How much charge puts FH⁹⁺'s 4fφ level at −3.125?

An electron in ℝ³ has H = −½Δ − λ(9/r_A + 1/r_B) in atomic units, with A and B fixed 1.2 apart. 4fφ is the lowest level with axial angular momentum 3. We enclose the coupling λ at which its energy is −3.125.

Bounds are rounded outwards (lower ones down, upper ones up), and the denominator ⟨P·WP⟩ is rounded down. Gaps come from the printed bounds.

Put ξ = (r_A+r_B)/1.2, η = (r_B−r_A)/1.2 and ψ = (x+iy)³e^(−1.5ξ)P(ξ,η), with AB along z. Times 2r_Ar_B, the equation becomes LP = λWP, with W = 12ξ + 9.6η ≥ 2.4 and
LP = −(ξ²−1)(P_ξξ − 3P_ξ) − 8ξ(P_ξ − 1.5P) − (1−η²)(P_ηη − 2.25P) + 8ηP_η.
L is symmetric for the weight [(ξ²−1)(1−η²)]³e^(−3ξ), under which ξ and η are independent, with ⟨ξ⟩ = 392/141, ⟨ξ²⟩ = 3559/423, ⟨η²⟩ = 1/9, ⟨η⁴⟩ = 1/33, ⟨η⁶⟩ = 5/429, ⟨η⁸⟩ = 7/1287 and ⟨η¹⁰⟩ = 7/2431.

λ is the lowest eigenvalue of this problem, and Temple's bound needs a floor ρ under the second. The values of 1/λ are the eigenvalues of the attraction relative to −½Δ + 3.125. For one charge Z they are (2/5)Z times 1/4 (once), 1/5, 1/6, …, from hydrogen's levels at m = 3. By Weyl's inequality, the sum's second is at most A's second plus B's first. So 1/λ₂ ≤ (18/5)(1/5) + (2/5)(1/4), and ρ = 50/41 will do. Adding the two top ones already gives λ ≥ 1.

L acts as
L(1) = 2.25 + 12ξ − 2.25η²,
L(η) = 10.25η + 12ξη − 2.25η³,
L(η²) = −2 + 20.25η² + 12ξη² − 2.25η⁴,
L(η³) = −6η + 32.25η³ + 12ξη³ − 2.25η⁵,
so P = 7 + 9η + 6η² + 2η³ has LP = 3.75 + 84ξ + 80.25η + 108ξη + 105.75η² + 72ξη² + 44.25η³ + 24ξη³ − 13.5η⁴ − 4.5η⁵ and WP = 84ξ + 67.2η + 108ξη + 86.4η² + 72ξη² + 57.6η³ + 24ξη³ + 19.2η⁴.
Then ⟨P·LP⟩/⟨P·WP⟩ ≈ 2544.811/2497.348, the mean, is between 1.019 and 1.01901, so λ ≤ 1.01901. The residual f = LP − 1.02WP is
3.75 − 1.68ξ + 11.706η − 2.16ξη + 17.622η² − 1.44ξη² − 14.502η³ − 0.48ξη³ − 33.084η⁴ − 4.5η⁵.
Averaged over η, f² is about 29.930 − 21.086ξ + 4.0068ξ², and its exact coefficients give ⟨f²⟩ ≤ 5.02. The variance is at most ⟨f²/W⟩/⟨P·WP⟩, and W ≥ 2.4 puts that under 5.02/(2.4×2497.348) ≤ 0.000838. Temple's bound, mean − variance/(ρ − mean), is λ ≥ 1.019 − 0.000838/(50/41 − 1.01901) ≥ 1.0148.

Goerisch's device recovers what W ≥ 2.4 wastes: for any polynomial w, ⟨f²/W⟩ ≤ 2⟨fw⟩ − ⟨Ww²⟩ + ⟨(f−Ww)²⟩/2.4. From 2.10 at w = 0, the best w of degrees (0,1) in ξ and η gives 1.82 (λ ≥ 1.01536), (1,2) gives 0.969 (λ ≥ 1.01706), (1,4) gives 0.249 (λ ≥ 1.01850), (2,6) gives 0.152 (λ ≥ 1.01869) and (4,8) gives 0.134 (λ ≥ 1.01873).

At w = 0, dropping any term but the 7 from 7 + 9η + 6η² + 2η³ leaves only λ ≤ 1.06 without 9η, [0.74, 1.03] without 6η² and [0.996, 1.020] without 2η³.

Lehmann's method maximizes Temple's bound over all P of given degrees in ξ and η, still with ρ = 50/41. The small w has the same degrees as P, and the large w, which the gap refers to, one more in ξ and two more in η. Each row raises whichever degree turns out to help more.
degrees | λ ≥ (small w) | λ ≥ (large w) | λ ≤ | gap/λ | time
(0,0) | 0.143 | 0.968 | 1.060 | 9.0% | 2 ms
(0,1) | 0.951 | 1.012 | 1.024 | 1.2% | 4 ms
(0,2) | 1.0093 | 1.0176 | 1.0193 | 0.17% | 7 ms
(0,3) | 1.01651 | 1.01855 | 1.01899 | 0.043% | 9 ms
(1,3) | 1.01843 | 1.01878 | 1.01889 | 0.011% | 20 ms
(1,4) | 1.018695 | 1.018836 | 1.018880 | 0.0043% | 30 ms
(2,4) | 1.0188366 | 1.0188666 | 1.0188755 | 0.00087% | 60 ms
(3,4) | 1.0188575 | 1.0188717 | 1.0188752 | 0.00034% | 0.1 s
(3,5) | 1.0188699 | 1.0188735 | 1.0188749 | 0.00014% | 0.2 s

By scaling, charges 9 and 1 at the distance 1.2λ have the energy (−3.125)/λ². By the virial theorem, distance times energy falls as they part, so FH⁹⁺ at 1.2 has 4fφ above (−3.125)/1.018873 ≥ −3.068.